Which rows of the Q and G conditions a lower bound can do without: ZnP⁻ at 1.86 Å (triplet), in 6-31G*

ZnP⁻, with its nuclei 1.86 Å apart along z. We keep 18 electrons in 38 localized ROHF/6-31G* orbitals of the triplet, and freeze 28 core electrons. Filled in Hartree–Fock: 1 = dyz(Zn), 2 = dxz(Zn), 3 = dxy(Zn), 4 = dx²−y²(Zn), 5 = dz²(Zn), 6 = σ(Zn–P), 7 = πx(Zn–P), 8 = sp(P). Half filled: 9 = πy(Zn–P), 10 = σ*(Zn–P). Empty: 11 = πx*(Zn–P), 12 = πy*(Zn–P), 13 = σ*′(Zn–P). Outer (empty, and beyond the valence shells): 14–29 = s, px, py, pz, dxy, dyz, dz², dxz, dx²−y², f−3, f−2, f−1, f+0, f+1, f+2, f+3 on Zn; 30–38 = s, px, py, pz, dxy, dyz, dz², dxz, dx²−y² on P.

H is the Hamiltonian in these orbitals, defined by its integrals rounded to doubles, and E₀ is its lowest triplet energy, in this finite basis and not the continuum. Energies are in millihartree, measured from the Hartree–Fock energy, rounded to −2118.10806 hartree. Hartree–Fock means the solution that our iterations reach, which need not be the lowest. Bounds are proved, rounding errors included, and other numbers are only computed. The bounds are rounded outwards, and the windows between them come from the printed numbers, as do percentages. A solve can stop short of its optimum, usually by under 0.1 millihartree, so two solves of the same program can differ slightly.

A lower bound L comes from a semidefinite program that writes H − L as a sum of squares, plus terms that vanish at this electron number and spin. The P, Q and G conditions supply the squares O†O in which O is a sum of terms a_p a_q (P), of terms a†_p a†_q (Q), or of terms a†_p a_q and a constant (G). We take the state with S_z = S. The dual program minimizes the energy over one- and two-electron density matrices that give the vanishing terms a zero mean and no allowed square a negative one. No real state need have these relaxed density matrices. A square's mean is a quadratic form in its coefficients, so each condition says that this form's matrix has no negative eigenvalue. To write it, we normal-order the terms with respect to Hartree–Fock, and count distinct products of spin-orbital operators as orthonormal.

An upper bound comes from a trial state, for which we try two or more choices of orbitals and starting point, suggested by a rough solve of a larger program that also has squares of cubic operators, and keep the most promising. Apart from the bound, we compute the state's second-order perturbation correction, from a random sample of its terms if there are too many to sum.

A selected-CI trial state of about 1 million determinants in localized orbitals gives E₀ ≤ −344.4, and second-order perturbation theory would lower its energy by 11.5. P, Q and G give E₀ ≥ −459.0, so the window between the bounds is 114.6 wide.

Each of P, Q and G splits into blocks by the spin of O, with a row for each of its orthonormal two-operator terms. The table describes an optimal certificate. A block's weight is the sum of its squared coefficients, its rank counts the orthogonal squares that weigh over 1 millihartree, and its slack is the mean of its squares in the trial state.
block | rows | rank | weight | slack
same-spin P | 1406 | 700 | 59000 | 11.6
opposite-spin P | 1444 | 773 | 58000 | 22.8
same-spin Q | 1406 | 16 | 820 | 0.4
opposite-spin Q | 1444 | 36 | 3100 | 3.7
spin-conserving G | 2888 | 422 | 67000 | 64.5
spin-flip G | 2888 | 329 | 21000 | 11.5

We now remove rows from Q and G, to make the program smaller. We sort the orbitals into classes: c = 6–8, 11 (most correlated, with an occupation in the trial state more than 0.04 from Hartree–Fock's); f = 1–5 (other filled); h = 9, 10 (half filled); e = 12–38 (other empty). The rows c†e of G are the terms a†_p a_q with p in c and q in e, the rows c†e† of Q are the terms a†_p a†_q, and ∗ is any orbital. Each round tries several removals, solves each roughly to find its loss, and keeps the one that loses least per row. We then solve that one accurately, so its bound can differ a little from what the loss suggests. Before solving, we find the rows' weight in the present certificate, and their deletion cost: the mean that the squares would have at the relaxed density matrices, where they now vanish, if we just deleted those terms.

A round's candidates are all such sets of rows, each within one block, that hold over 3.5% of the rows left in Q and G, counting as one any that would remove the same pairs of orbitals from the same block. With P, Q and G alone, we pass over any candidate that has 30% or more of the weight that Q and G began with. If we have more than eight to choose from, we try the four with the lowest value of (deletion cost + 0.01 × weight + 0.3)/rows^1.5, and four others at random. We leave out of the tables any whose solve doesn't converge. We stop after 11 rounds, or sooner if our losses reach half the window of P, Q and G, or if a round has fewer than four removals to compare.

Round 1, with 8626 rows of Q and G. We try 8 of the 24 candidates.
removal | rows | weight | deletion cost
(a) e†e† from same-spin Q | 702 | 0.9 | 0.90
(b) e†∗† from same-spin Q | 1296 | 24 | 1.2
(c) ∗†∗† from same-spin Q | 1406 | 820 | 0.00
(d) e†e† from opposite-spin Q | 729 | 9.4 | 9.3
(e) e†∗† from opposite-spin Q | 1323 | 68 | 12.4
(f) ∗†∗† from opposite-spin Q | 1444 | 3100 | 0.00
(g) e†∗ from spin-conserving G | 2052 | 11000 | 360
(h) e†e from spin-flip G | 1458 | 2100 | 4.7
Losses (here and below, from the unrounded bounds), smallest first: (a) 0.80, (b) 1.0, (c) 1.4, (h) 3.9, (d) 7.2, (e) 8.6, (f) 11.1, (g) 7210.
We remove (b), which leaves E₀ ≥ −460.0, a window of 115.6.

Round 2, with 7330 rows of Q and G. We try 8 of the 26 candidates.
removal | rows | weight | deletion cost
(a) f†e† from opposite-spin Q | 270 | 39 | 0.36
(b) e†e† from opposite-spin Q | 729 | 9.1 | 9.0
(c) e†∗† from opposite-spin Q | 1323 | 61 | 12.0
(d) e†e from spin-conserving G | 1458 | 11000 | 47.0
(e) ∗†f from spin-conserving G | 380 | 2900 | 256
(f) c†∗ from spin-flip G | 304 | 3000 | 10.5
(g) e†e from spin-flip G | 1458 | 2200 | 4.8
(h) ∗†e from spin-flip G | 2052 | 19000 | 26.3
Losses, smallest first: (a) 0.51, (g) 4.0, (b) 6.4, (c) 7.7, (f) 7.9, (h) 16.6, (e) 1960, (d) 5930.
We remove (a), which leaves E₀ ≥ −460.5, a window of 116.1.

Round 3, with 7060 rows of Q and G. We try 8 of the 24 candidates.
removal | rows | weight | deletion cost
(a) e†e† from opposite-spin Q | 729 | 8.8 | 8.8
(b) e†∗† from opposite-spin Q | 1053 | 21 | 11.3
(c) c†∗ from spin-conserving G | 304 | 11000 | 142
(d) e†e from spin-conserving G | 1458 | 11000 | 47.2
(e) c†∗ from spin-flip G | 304 | 3000 | 10.6
(f) e†e from spin-flip G | 1458 | 2200 | 4.8
(g) e†∗ from spin-flip G | 2052 | 2200 | 23.5
(h) ∗†c from spin-flip G | 304 | 500 | 11.5
Losses, smallest first: (f) 4.1, (a) 6.2, (b) 7.1, (e) 8.0, (h) 8.6, (g) 15.6, (c) 1230, (d) 6130.
We remove (f), which leaves E₀ ≥ −464.7, a window of 120.3.

Round 4, with 5602 rows of Q and G. We try 8 of the 28 candidates.
removal | rows | weight | deletion cost
(a) c†e† from opposite-spin Q | 216 | 8.5 | 1.2
(b) e†e† from opposite-spin Q | 729 | 8.7 | 8.7
(c) e†∗† from opposite-spin Q | 1053 | 22 | 11.3
(d) ∗†∗† from opposite-spin Q | 1174 | 2500 | 0.00
(e) c†∗ from spin-conserving G | 304 | 12000 | 147
(f) e†c from spin-conserving G | 216 | 150 | 75.3
(g) e†∗ from spin-conserving G | 2052 | 12000 | 367
(h) c†e from spin-flip G | 216 | 2400 | 8.1
Losses, smallest first: (a) 1.4, (h) 4.5, (b) 6.2, (c) 7.1, (d) 9.4, (f) 215, (e) 1280, (g) 13500.
We remove (a), which leaves E₀ ≥ −466.0, a window of 121.6.

Round 5, with 5386 rows of Q and G. We try 8 of the 26 candidates.
removal | rows | weight | deletion cost
(a) e†e† from opposite-spin Q | 729 | 7.0 | 6.9
(b) e†∗† from opposite-spin Q | 837 | 9.9 | 7.9
(c) ∗†∗† from opposite-spin Q | 958 | 2200 | 0.00
(d) c†e from spin-conserving G | 216 | 10000 | 59.0
(e) ∗†f from spin-conserving G | 380 | 3200 | 263
(f) e†f from spin-flip G | 270 | 10 | 9.8
(g) e†∗ from spin-flip G | 594 | 30 | 20.2
(h) ∗†c from spin-flip G | 304 | 320 | 10.9
Losses, smallest first: (a) 5.2, (b) 5.7, (h) 7.3, (f) 7.4, (c) 8.1, (g) 11.6, (d) 356, (e) 2080.
We remove (b), which leaves E₀ ≥ −471.8, a window of 127.4.

Round 6, with 4549 rows of Q and G. We try 8 of the 23 candidates.
removal | rows | weight | deletion cost
(a) e†f from spin-conserving G | 270 | 210 | 210
(b) ∗†f from spin-conserving G | 380 | 3500 | 270
(c) c†e from spin-flip G | 216 | 2400 | 8.7
(d) e†c from spin-flip G | 216 | 14 | 8.3
(e) e†∗ from spin-flip G | 594 | 34 | 23.1
(f) ∗†c from spin-flip G | 304 | 340 | 11.2
(g) ∗†f from spin-flip G | 380 | 30 | 13.4
(h) ∗†e from spin-flip G | 594 | 19000 | 26.1
Losses, smallest first: (c) 5.0, (d) 5.4, (f) 7.7, (g) 7.8, (e) 11.6, (h) 13.2, (a) 1790, (b) 2360.
We remove (e), which leaves E₀ ≥ −483.4, a window of 139.0.

Round 7, with 3955 rows of Q and G. We try 8 of the 21 candidates.
removal | rows | weight | deletion cost
(a) c†∗ from spin-conserving G | 304 | 14000 | 158
(b) h†∗ from spin-conserving G | 152 | 4000 | 56.7
(c) c†e from spin-flip G | 216 | 320 | 1.2
(d) c†∗ from spin-flip G | 304 | 410 | 1.2
(e) f†∗ from spin-flip G | 380 | 2800 | 0.59
(f) h†∗ from spin-flip G | 152 | 150 | 1.0
(g) ∗†e from spin-flip G | 594 | 3000 | 1.9
(h) ∗†∗ from spin-flip G | 836 | 3300 | 0.00
Losses, smallest first: (f) 0.86, (c) 0.93, (d) 1.3, (e) 1.4, (g) 1.9, (h) 2.1, (b) 625, (a) 1570.
We remove (h), which leaves E₀ ≥ −485.5, a window of 141.1.

Round 8, with 3119 rows of Q and G. We try 8 of the 16 candidates.
removal | rows | weight | deletion cost
(a) ∗†∗† from same-spin Q | 110 | 26 | 0.00
(b) ∗†∗† from opposite-spin Q | 121 | 760 | 0.00
(c) h†∗ from spin-conserving G | 152 | 4100 | 58.6
(d) e†e from spin-conserving G | 1458 | 14000 | 57.3
(e) e†∗ from spin-conserving G | 2052 | 14000 | 409
(f) ∗†c from spin-conserving G | 304 | 2500 | 172
(g) ∗†f from spin-conserving G | 380 | 3500 | 294
(h) ∗†h from spin-conserving G | 152 | 1100 | 72.6
Losses, smallest first: (a) 0.01, (b) 3.2, (h) 586, (c) 854, (f) 1540, (g) 3200, (d) 8730, (e) 16200.
We remove (a), which leaves E₀ ≥ −485.5, a window of 141.1.

Round 9, with 3009 rows of Q and G. We try 8 of the 17 candidates.
removal | rows | weight | deletion cost
(a) ∗†∗† from opposite-spin Q | 121 | 780 | 0.00
(b) h†e from spin-conserving G | 108 | 3700 | 25.5
(c) h†∗ from spin-conserving G | 152 | 4100 | 58.6
(d) e†c from spin-conserving G | 216 | 170 | 82.3
(e) e†h from spin-conserving G | 108 | 74 | 40.5
(f) e†e from spin-conserving G | 1458 | 14000 | 57.4
(g) e†∗ from spin-conserving G | 2052 | 14000 | 409
(h) ∗†f from spin-conserving G | 380 | 3500 | 294
Losses, smallest first: (a) 3.4, (e) 118, (d) 234, (b) 308, (c) 1130, (h) 3640, (f) 8730, (g) 16200.
We remove (a), which leaves E₀ ≥ −488.9, a window of 144.5.

Round 10, with 2888 rows of Q and G. We try 8 of the 16 candidates.
removal | rows | weight | deletion cost
(a) c†∗ from spin-conserving G | 304 | 14000 | 162
(b) h†∗ from spin-conserving G | 152 | 4200 | 59.4
(c) e†c from spin-conserving G | 216 | 170 | 81.9
(d) e†f from spin-conserving G | 270 | 220 | 227
(e) e†h from spin-conserving G | 108 | 74 | 40.3
(f) e†e from spin-conserving G | 1458 | 13000 | 58.5
(g) e†∗ from spin-conserving G | 2052 | 14000 | 407
(h) ∗†f from spin-conserving G | 380 | 3900 | 291
Losses, smallest first: (e) 117, (c) 233, (d) 2050, (b) 3650, (h) 4390, (a) 7730, (f) 8740, (g) 16200.
We remove (c), which leaves E₀ ≥ −721.7, a window of 377.3.

In all, removing 69% of the rows of Q and G has taken the window from 114.6 to 377.3.